Spin-polarized electrons in a Landau level at ν = 1/2 with V₁ and V₃ repulsion: bounds in the thermodynamic limit

Spin-polarized electrons are restricted to a Landau level of the infinite plane, at filling ν = 1/2. Pairs of relative angular momentum m have the energies V₁ = 1 and V₃ = 0.25, and the others none. The magnetic length is 1. Bound e, the least energy per particle of a translation-invariant state.

Bounds are rounded outwards (lower ones down, upper ones up). Gaps come from the printed numbers.

Uniform Hartree–Fock has e₀ = 2ν Σ V_m = 1.25. Fourier components b_G of the local filling add Σ b_G² U(G)/(2ν), where U = 4 Σ V_m L_m(G²) exp(−G²/2) = (5 − 7 G² + (3/2) G⁴ − (1/6) G⁶) exp(−G²/2). These periodic states (the crystals are triangular), averaged over translations, bound e from above. Each shows its first shells with |b_G| > 0.002, with U at the unrounded G, and r collects the other shells and the rounding.
Stripes of wave number 1.55, G ≈ 1.55, 4.65, 7.75: e₀ + 1·[2·0.318²·(−1.646) + 2·0.106²·(−0.023) + 2·0.064²·(−3×10⁻⁹) + r] ≤ 0.917, with r ≈ −0.00058.
Electron crystal, G ≈ 1.90, 3.30, 5.04: e₀ + 1·[6·0.199²·(−1.404) + 6·0.043²·(−0.470) + 12·0.005²·(−0.006) + r] ≤ 0.911, with r ≈ −0.001.
Two-electron bubbles, G ≈ 1.35, 2.33, 2.69: e₀ + 1·[6·0.173²·(−1.517) + 6·0.045²·(−1.022) + 6·0.068²·(−0.810) + r] ≤ 0.933, with r ≈ −0.01.
Three-electron bubbles, G ≈ 1.10, 1.90, 2.20: e₀ + 1·[6·0.169²·(−0.855) + 6·0.053²·(−1.404) + 6·0.066²·(−1.124) + r] ≤ 1.045, with r ≈ −0.006.

The pair projector on m has the Fourier transform 4π L_m(q²) exp(−q²/2), with Laguerre's L_m. A positive-definite interaction costs at least its Hartree energy less its self-energy, which for that projector is ν − (−1)^m per particle. Pairs with even m don't occur, so their energies can be changed freely, and the others can be lowered. So use any pair energies w_m with w_m ≤ V_m for odd m and P(x) = Σ w_m L_m(x) ≥ 0 for x = q² ≥ 0. Then e ≥ −(1/2) Σ_even w_m + (3/2) Σ_odd w_m.
With w₀, …, w₄ = 1.86, 1, 0.563, 0.25, 0.125, Σ w_m L_m(x) = 3.798 − 3.376 x + 2.063 x²/2! − 0.75 x³/3! + 0.125 x⁴/4!. An exact root count shows P ≥ 0, with local minima of 0.00037 at q ≈ 1.73 and 0.012 at q ≈ 3.00. So e ≥ (−1/2)·2.548 + (3/2)·1.25 ≥ 0.601.

The table gives the best such bound, with w_m to six places, as more m are used. It also describes the dual optimum (uncertified): the rings where P = 0, which carry all its structure factor, and its pairs per particle in each channel, which would be 1 without correlations.
m ≤ | e ≥ | gap | first rings, q | pairs, m = 1, 3, … | time
0 | 0.000 | 269% | – | – | 8 ms
2 | 0.000 | 269% | – | – | 0.5 s
4 | 0.601 | 91% | 1.73, 3.00 | 0.31, 1.16 | 0.3 s
6 | 0.601 | 91% | 1.73, 3.00 | 0.31, 1.16, 2.55 | 0.3 s
8 | 0.602 | 91% | 1.73, 3.00 | 0.32, 1.12, 2.54, 0.25 | 0.3 s
12 | 0.621 | 86% | 1.73, 2.47, 3.10 | 0.28, 1.35, 2.10, 0.18 | 0.4 s
20 | 0.621 | 86% | 1.72, 2.46, 3.10 | 0.29, 1.32, 2.13, 0.19 | 0.5 s
32 | 0.622 | 85% | 1.74, 2.35, 2.72 | 0.27, 1.42, 2.02, 0.18 | 0.8 s
So 0.622 ≤ e ≤ 0.911, with the lower bound from the row m ≤ 32, whose own certificate isn't printed. Gaps are shares of e₀ − 0.911 = 0.339, and include the trial state's error.

Other fillings, with m ≤ 20:
ν | e ≥ | e ≤ | best state tried
1/6 | 0.000 | 0 | Laughlin 1/5 with quasiholes
1/4 | 0.000 | 0.099 | electron crystal
1/3 | 0.047 | 0.317 | electron crystal
2/5 | 0.255 | 0.545 | electron crystal